Ranking five arrangements of two electrons on five charges 5/4 at R = 1.5 bohr

Two electrons (three for doublets and quartets) move in the continuum around fixed charges Z = 5/4, 5/4, 5/4, 5/4 and 5/4. In atomic units Ĥ is the sum of h = −∇²/2 − ΣZ/r for each electron and the Coulomb energies among the electrons and among the centres. With R = 1.5, the shapes are:
(a) X(1), X(2), X(3), X(4) and X(5) lie on a line in that order, with spacing R (D∞h)
(b) X(1) and X(2) are the poles of a trigonal bipyramid with every edge R, and X(3), X(4) and X(5) go round its equator (D3h)
(c) X(2), X(3), X(4) and X(5) go round a square, at a distance R from X(1) at its centre (D4h, in the xy plane, with X(2) at (1.50, 0, 0))
(d) X(1), X(2), X(3), X(4) and X(5) go round a regular pentagon of side R (D5h)
(e) X(2), X(3), X(4) and X(5) form a regular tetrahedron, at a distance R from X(1) at its centre (Td)
How are their lowest singlets, triplets, doublets and quartets ordered?

Bounds are rounded outwards (lower ones down, upper ones up). Widths come from the printed bounds.

Each shape's own Coulomb energy, and certified bounds on its lowest one-electron levels, are:

shape | centres' energy | lower bounds on the levels of h
(a) | 4·(25/16)/1.5 + 3·(25/16)/3 + 2·(25/16)/4.5 + (25/16)/6 ≈ 6.684 | 1σg −3.385, 1σu −3.012, 2σg −2.590
(b) | 9·(25/16)/1.5 + (25/16)/2.449 ≈ 10.013 | 1a₁′ −4.707, 1a₂″ −3.491, 1e′ −3.282
(c) | 4·(25/16)/1.5 + 4·(25/16)/2.121 + 2·(25/16)/3 ≈ 8.155 | 1a₁g −4.082, 1eu −3.101, 1b₁g −2.526
(d) | 5·(25/16)/1.5 + 5·(25/16)/2.427 ≈ 8.427 | 1a₁′ −4.007, 1e₁′ −3.288, 1a₂″ −2.412
(e) | 4·(25/16)/1.5 + 6·(25/16)/2.4495 ≈ 7.994 | 1a₁ −4.056, 1t₂ −2.950, 2a₁ −2.322

The electrons' repulsion is positive, so filling those levels gives a lower bound, called bare. Bazley's bound restores part of the repulsion, by the Cauchy–Schwarz inequality 1/r₁₂ ≥ (Q r₁₂ Q)⁻¹ on a set Q of orbital pairs. Correlated Gaussians give the upper bound. If that lies below Bazley's bound ρ on the next level of the same symmetry (or a later one, if several are treated together), their residual, weighted by the inverse kinetic energy, gives a third lower bound (Temple and Lehmann). The lowest singlet has no node and so is totally symmetric, while for other spins the lower bounds are taken over every symmetry and Gaussians are tried in the likeliest. The leading configurations' weights are uncertified. Energies below include the centres' own, unrounded. Each enclosure's width is divided by the difference between the table's highest and lowest upper bounds, and braces group overlapping enclosures.

singlet | lowest found | bare | Bazley | best enclosure | width
(a) | ¹Σg⁺ (1σg)² 85% | −0.086 | 0.523 | [0.5455327, 0.5455830] | 0.0054%
(b) | ¹A₁′ (1a₁′)² 97% | 0.598 | 1.433 | [1.474093, 1.474228] | 0.015%
(c) | ¹A₁g (1a₁g)² 95% | −0.010 | 0.775 | [0.8091754, 0.8091934] | 0.0019%
(d) | ¹A₁′ (1a₁′)² 96% | 0.413 | 1.089 | [1.1085185, 1.1085698] | 0.0055%
(e) | ¹A₁ (1a₁)² 96% | −0.119 | 0.682 | [0.7110202, 0.7111029] | 0.0089%

So (a) < (e) < (c) < (d) < (b), with (a) the lowest of these by at least 0.1654372. Of 10 comparisons with the upper bounds, the bare bounds settle 1, Bazley's 10 and the best 10. Without the centres' energy the order is (b) < (c) < (d) < (e) < (a).

triplet | lowest found | bare | Bazley | best enclosure | width
(a) | ³Σu⁺ 1σg 1σu 97% | 0.287 | 0.670 | [0.6773957, 0.6774199] | 0.0014%
(b) | ³A₂″ 1a₁′ 1a₂″ 99% | 1.814 | 2.386 | [2.402638, 2.402779] | 0.0082%
(c) | ³Eu 1a₁g 1eu 98% | 0.971 | 1.490 | [1.4986220, 1.4987140] | 0.0053%
(d) | ³E₁′ 1a₁′ 1e₁′ 99% | 1.132 | 1.622 | [1.628896, 1.629071] | 0.010%
(e) | ³T₂ 1a₁ 1t₂ 99% | 0.987 | 1.514 | [1.5217576, 1.5218265] | 0.0040%

So (a) < (c) < (e) < (d) < (b), with (a) the lowest of these by at least 0.8212021. Of 10 comparisons with the upper bounds, the bare bounds settle 7, Bazley's 10 and the best 10. Without the centres' energy the order is (b) < (d) < (c) < (e) < (a).

doublet | lowest found | bare | Bazley | best enclosure | width
(b) | ²A₂″ | −2.893 | −0.829 | [−0.75826, −0.74839] | 2.3%
(c) | ²Eu | −3.111 | −1.234 | [−1.1920, −1.1801] | 2.8%
(d) | ²E₁′ | −2.875 | −1.102 | [−1.0745, −1.0528] | 5.0%
(e) | ²T₂ | −3.069 | −1.187 | [−1.1713, −1.1404] | 7.2%

No doublet was sought for (a). For the others (c) < (e) < (d) < (b), with (c) the lowest of these by at least 0.0088. Of 6 comparisons with the upper bounds, the bare bounds settle 0, Bazley's 5 and the best 6. Without the centres' energy the order is (b) < (d) < (c) < (e).

quartet | lowest found | bare | Bazley | best enclosure | width
(b) | ⁴E″ | −1.468 | 0.256 | [0.2843, 0.2991] | 1.6%
(c) | ⁴A₂g | −2.130 | −0.629 | [−0.61296, −0.60832] | 0.49%
(d) | ⁴A₂′ | −2.156 | −0.666 | [−0.64729, −0.64520] | 0.22%
(e) | ⁴T₁ | −1.963 | −0.481 | [−0.4724, −0.4617] | 1.1%

No quartet was sought for (a). For the others (d) < (c) < (e) < (b), with (d) the lowest of these by at least 0.03224. Of 6 comparisons with the upper bounds, the bare bounds settle 0, Bazley's 6 and the best 6. Without the centres' energy the order is (b) < (d) < (c) < (e).